Exact dimer ground states of a spin-(1, 1, ½, ½) chain with two dimers per cell

Each cell n ∈ ℤ has spins aₙ, bₙ, cₙ and dₙ of lengths 1, 1, ½ and ½ (ħ = 1), in that order. With Tₙ = aₙ + bₙ and Uₙ = cₙ + dₙ,

H = D + λV, D = Σₙ [0.5 Tₙ² + 0.5 Uₙ²], V = Σₙ [aₙ₊₁·Uₙ + bₙ₊₁·Uₙ + cₙ₊₁·Uₙ].

Singlets on these dimers have energy 0. Bracket the range −λ₋ ≤ λ ≤ λ₊ in which no state is lower.

Bounds are rounded outwards (lower ones down, upper ones up). Percentages come from the printed bounds.

If C is a spin, or a sum of spins, outside a dimer of total spin T, and has length at most ℓ, then −r T²/2 ≤ C·T ≤ ℓ T²/2, with r = 1 for ℓ = ½ and ℓ + 1 otherwise, the triplet being the worst case. H ≥ 0 as long as each dimer's term in D pays for its terms in λV.

For λ > 0, the terms of V, grouped by dimer, obey (aₙ₊₁ + bₙ₊₁ + cₙ₊₁)·Uₙ ≥ −(7/2) Uₙ²/2, so λ₊ ≥ 2/7. H is also the sum of the translates of

0.5 T₂² + 0.5 U₁² + λ[a₂·U₁ + b₂·U₁ + c₂·U₁],

which on c₁…c₂ first turns negative at |λ| = 0.8000 for total spin ½, 1.1429 for 3/2 and 4.0000 for 5/2 (and no sooner for any other), so λ₊ ≥ 0.8.

Any state with ⟨λV⟩ < 0 wins once |λ| > ⟨D⟩/|⟨V⟩|. Trial states that gained little or nothing are left out. As a product state that repeats every cell, couple a₁ with b₁ to a singlet, so that ⟨a₁·b₁⟩ = −2; couple d₁ with c₂ to a singlet, so that ⟨d₁·c₂⟩ = −3/4. Per cell this has ⟨D⟩ = 3/4 and ⟨V⟩ = −3/4, so λ₊ ≤ 1. The best state of a finite run, with singlets elsewhere, gives λ₊ ≤ 0.8835 on c₁…d₂ (total spin 0) and 0.8740 on c₁…d₃ (0). Sharing each term among its copies in a cluster, equally or optimally, gives these lower bounds on λ₊:

best cluster tried of each length | equal shares | optimized | short of 0.874 by | time
c₁…c₂ | 0.7999 | 0.8 | 8.5% | 0.03 s
b₁…c₂ | 0.7999 | 0.7999 | 8.5% | 0.03 s
b₁…d₂ | 0.647 | 0.7999 | 8.5% | 0.03 s
c₁…b₃ | 0.697 | 0.7999 | 8.5% | 0.1 s
c₁…c₃ | 0.7999 | 0.857 | 1.9% | 0.6 s
b₁…c₃ | 0.7999 | 0.857 | 1.9% | 6 s

So 0.857 ≤ λ₊ ≤ 0.874. The lower bound comes from the row c₁…c₃, and the upper from the finite run c₁…d₃, by separate certificates that are not printed.

For λ < 0, the terms of −V, grouped by dimer, obey −(aₙ₊₁ + bₙ₊₁ + cₙ₊₁)·Uₙ ≥ −(5/2) Uₙ²/2, so λ₋ ≥ 2/5. H is also the sum of the translates of

0.5 T₂² + 0.5 U₁² + λ[a₂·U₁ + b₂·U₁ + c₂·U₁],

which on c₁…c₂ first turns negative at |λ| = 2.0000 for total spin 3/2, 4/3 for 5/2 and 1.6000 for 7/2 (and no sooner for any other), so λ₋ ≥ 4/3.

As a product state that repeats every cell, point a₁, b₁, c₁, d₁ up. Per cell this has ⟨D⟩ = 4 and ⟨V⟩ = 5/2, so λ₋ ≤ 8/5. Finite runs give λ₋ ≤ 1.5218 on c₁…d₂ (total spin 2) and 1.4299 on c₁…d₃ (4). Matrix-product states of bond dimension χ give λ₋ ≤ 2.0001/1.4999 ≤ 1.3335 (χ = 2). Optimally weighted clusters of up to 5 spins add nothing visible to 4/3. So 4/3 ≤ λ₋ ≤ 1.3335. The upper bound comes from the state with χ = 2, by a separate certificate that is not printed.